Eight particles with a power-law potential: the lowest level of each permutation symmetry

Eight particles of equal mass move in the three-dimensional continuum at zero total momentum, with H = Σpᵢ²/2m + Σv(rᵢⱼ) over 28 pairs and v(r) = r^(5/2). Units are ħ = m = 1. Functions of their positions are sorted by Young diagrams, from the symmetric [8] to the antisymmetric [1,1,1,1,1,1,1,1]. Bound the bottom E of the spectrum for each diagram with at most four rows. Which orderings follow?

Bounds and ranges are rounded outwards (lower ends down, upper ends up). Gaps come from the printed numbers.

Pairs. At zero total momentum H is the sum over pairs of ap² + v with a = 2/8 (Hall–Post), so an even pair is above that operator's lowest even level, and an odd pair above its lowest odd one. These are at least 1.500 and 2.610. On average, even pairs outnumber odd ones by the diagram's content, Σ(column − row).
Stars. H is also half the sum, over each choice of a central particle, of the others moving independently around it in ap² + v with a = 1/7 (Lévy-Leblond). They must fill its levels as if each column of the diagram were one kind of fermion. Let Fₙ be the sum of the lowest n states; labels such as 1p count the levels within a partial wave. A column of length n then contributes [(8 − n)Fₙ + nFₙ₋₁]/2. The lowest states are at or above 1.099 (1s) and 1.912 (1p ×3).
diagram | content | even, odd pairs | pairs: E ≥
[8] | 28 | 28, 0 | 42.00
[7,1] | 20 | 24, 4 | 46.44
[6,2] | 14 | 21, 7 | 49.77
[6,1,1] | 12 | 20, 8 | 50.88
[5,3] | 10 | 19, 9 | 51.99
[5,2,1] | 7 | 17.5, 10.5 | 53.65
[5,1,1,1] | 4 | 16, 12 | 55.32
[4,4] | 8 | 18, 10 | 53.10
[4,3,1] | 4 | 16, 12 | 55.32
[4,2,2] | 2 | 15, 13 | 56.43
[4,2,1,1] | 0 | 14, 14 | 57.54
[3,3,2] | 0 | 14, 14 | 57.54
[3,3,1,1] | −2 | 13, 15 | 58.65
[3,2,2,1] | −4 | 12, 16 | 59.76
[2,2,2,2] | −8 | 10, 18 | 61.98
Stars beat pairs for none of these; for [2,2,2,2] they give 4 F₄ + 4 F₃ ≥ 47.03.

Upper bounds come from one determinant for each column, a product that has exactly that symmetry because the columns fill nested sets of oscillator orbitals, the lowest being exp(−r²/2s), filled in the order x, y, z, xx, xy, xz, yy, …. With Q quanta, their internal kinetic energy is (Q + 10.5)/2s, and their potential energy is a sum of Talmi integrals Iₖ, the means of v in the densities r²ᵏ exp(−r²/2s). As v is convex in r², any tangent α + λr² lies below it, and that solvable problem bounds E from the same side (envelope theory). The gap to the best lower bound is relative to the trial state's kinetic energy.
diagram | Q | ⟨V⟩ | s | E ≤ | envelope: E ≥ | gap
[8] | 0 | 28I₀ | 0.225 | 42.07 | 40.42 | 0.30%
[7,1] | 1 | 24I₀ + 4I₁ | 0.223 | 46.52 | 44.72 | 0.31%
[6,2] | 2 | (83/4)I₀ + (13/2)I₁ + (3/4)I₂ | 0.221 | 51.00 | 49.06 | 4.3%
[6,1,1] | 2 | 20I₀ + 8I₁ | 0.221 | 50.96 | 49.06 | 0.28%
[5,3] | 3 | (73/4)I₀ + (15/2)I₁ + (9/4)I₂ | 0.219 | 55.52 | 53.45 | 6.7%
[5,2,1] | 3 | 17I₀ + 10I₁ + I₂ | 0.219 | 55.45 | 53.45 | 5.8%
[5,1,1,1] | 3 | 16I₀ + 12I₁ | 0.219 | 55.40 | 53.45 | 0.26%
[4,4] | 4 | (33/2)I₀ + 7I₁ + (9/2)I₂ | 0.217 | 60.08 | 57.86 | 6.6%
[4,3,1] | 4 | (59/4)I₀ + (21/2)I₁ + (11/4)I₂ | 0.218 | 59.99 | 57.86 | 6.4%
[4,2,2] | 4 | 14I₀ + 12I₁ + 2I₂ | 0.218 | 59.95 | 57.86 | 6.3%
[4,2,1,1] | 4 | (53/4)I₀ + (27/2)I₁ + (5/4)I₂ | 0.218 | 59.91 | 57.86 | 6.2%
[3,3,2] | 5 | 12I₀ + 12I₁ + 4I₂ | 0.216 | 64.49 | 62.31 | 6.1%
[3,3,1,1] | 5 | (45/4)I₀ + (27/2)I₁ + (13/4)I₂ | 0.216 | 64.45 | 62.31 | 6.0%
[3,2,2,1] | 5 | (21/2)I₀ + 15I₁ + (5/2)I₂ | 0.217 | 64.41 | 62.31 | 5.9%
[2,2,2,2] | 6 | (31/4)I₀ + (33/2)I₁ + (15/4)I₂ | 0.216 | 68.91 | 66.80 | 5.5%

What follows. The bounds order 92 of the 105 pairs of diagrams, through chains of these steps: [8] is below [7,1]; [7,1] is below [6,2] and [6,1,1]; [6,2] and [6,1,1] are below [5,3], [5,2,1] and [5,1,1,1]; [5,3], [5,2,1] and [5,1,1,1] are below [4,4], [4,3,1], [4,2,2] and [4,2,1,1]; [4,4], [4,3,1], [4,2,2] and [4,2,1,1] are below [3,3,2], [3,3,1,1] and [3,2,2,1]; [3,3,2], [3,3,1,1] and [3,2,2,1] are below [2,2,2,2]. Among them are [6,1,1] < [5,3], [6,1,1] < [4,4] and [5,2,1] < [4,4], where neither diagram comes from the other by moving boxes downwards. The step from [8] to [7,1] costs between 4.37 and 4.52.